Relaxation rate of a birth–death process with mate-limited reproduction

A count n = 0, 1, 2, … rises by one at rate b(n) = 16 + 3n²/(n + 3) (inflow + mate-limited reproduction) and falls by one at rate d(n) = 0.5n(n + 4) + 3 min(n, 4) (recombination with an excess partner + service). Bound the generator's gap Δ, with no cut-off on n.

Bounds are rounded outwards (lower ones down, upper ones up), and the constant B in Hardy's inequality is rounded up. Percentages come from the printed bounds.

For any observable f, the differences f(n+1) − f(n) decay under a tridiagonal matrix whose row n is −d(n), a(n) = b(n) + d(n+1), −b(n+1). Constants drop out, so its lowest level is Δ. A positive trial vector with successive ratios v(n) gives Chen's Barta-type bound Δ ≥ inf κ(n), κ = a(n) − d(n)/v(n−1) − b(n+1)v(n).
With v = 1, κ = (2n³ + 13n² + 17n + 42)/[2(n + 3)(n + 4)] for n ≥ 4, and runs 4.75, 4.85, 5.4, 43/7, 223/56, 4.875, 5.8, …. Its least value is at n = 4, so Δ ≥ 223/56.

From π(n+1)/π(n) = b(n)/d(n+1), the equilibrium π runs 0.053, 0.155, 0.216, 0.204, 0.149, 0.099, 0.060, 0.033, 0.017, 0.0080, 0.0036, …, with median 3. Hardy's inequality gives Δ ≥ 1/(4B), where B is the largest product of a tail's probability and the resistance Σ1/(πb) between it and the median. From the unrounded π, the largest on each side are 0.208 × 0.637 for n ≤ 1 and 0.223 × 0.532 for n ≥ 5. So Δ ≥ 1/(4 × 0.133) ≥ 1.87.

To force κ ≥ x, take p(n) = b(n+1)v(n) from the pivots p(n) = a(n) − x − b(n)d(n)/p(n−1):
n | b | d | a | p at x = 5.3, rounded down | at 5.4, up
0 | 16 | 0 | 21.5 | 16.2 | 16.1
1 | 16.75 | 5.5 | 28.75 | 17.76 | 17.63
2 | 18.4 | 12 | 37.9 | 20.16 | 19.98
3 | 20.5 | 19.5 | 48.5 | 23.37 | 23.1
4 | 160/7 | 28 | 803/14 | 24.67 | 24.26
5 | 25.375 | 34.5 | 67.375 | 26.58 | 25.89
6 | 28 | 42 | 78.5 | 28.95 | 27.68
7 | 30.7 | 50.5 | 90.7 | 31.84 | 29.3
8 | 368/11 | 60 | 2287/22 | 35.61 | 30.05
9 | 36.25 | 70.5 | 118.25 | 41.18 | 27.81
10 | 508/13 | 82 | 3473/26 | – | 12.96
11 | 587/14 | 94.5 | 2099/14 | – | −161.2
As p(9) ≥ b(10), continue with v = 1. Then κ(10 + j) − 5.3 ≥ (5j³ + 156j² + 1477j + 3957)/[5(j + 13)(j + 14)] ≥ 0, so Δ ≥ 5.3. The pivot −161.2 shows that a finite block has a level at or below 5.4, so Δ ≤ 5.4.

The same two tests, with x optimized:
pivots kept | tail v | Δ ≥ | Δ ≤ | width over the best upper bound | seconds
3 | 21/20 | 4.04 | 11.4 | 138% | 0.1
5 | 51/50 | 4.99 | 7.86 | 54% | 0.1
8 | 1 | 5.23 | 5.86 | 12% | 0.1
10 | 1 | 5.323 | 5.48 | 2.9% | 0.1
13 | 1 | 5.3483 | 5.3594 | 0.21% | 0.1
15 | 1 | 5.34975 | 5.3511 | 0.025% | 0.1
18 | 1 | 5.34991 | 5.34995 | <0.001% | 0.1

So 5.34991 ≤ Δ ≤ 5.34995, a width of under 0.001% of the upper bound. Hardy reaches 35% of that bound, and v = 1 reaches 74%. The test function n has ⟨b⟩/Var n ≈ 21.3/3.97, about 1.00 times that bound (uncertified).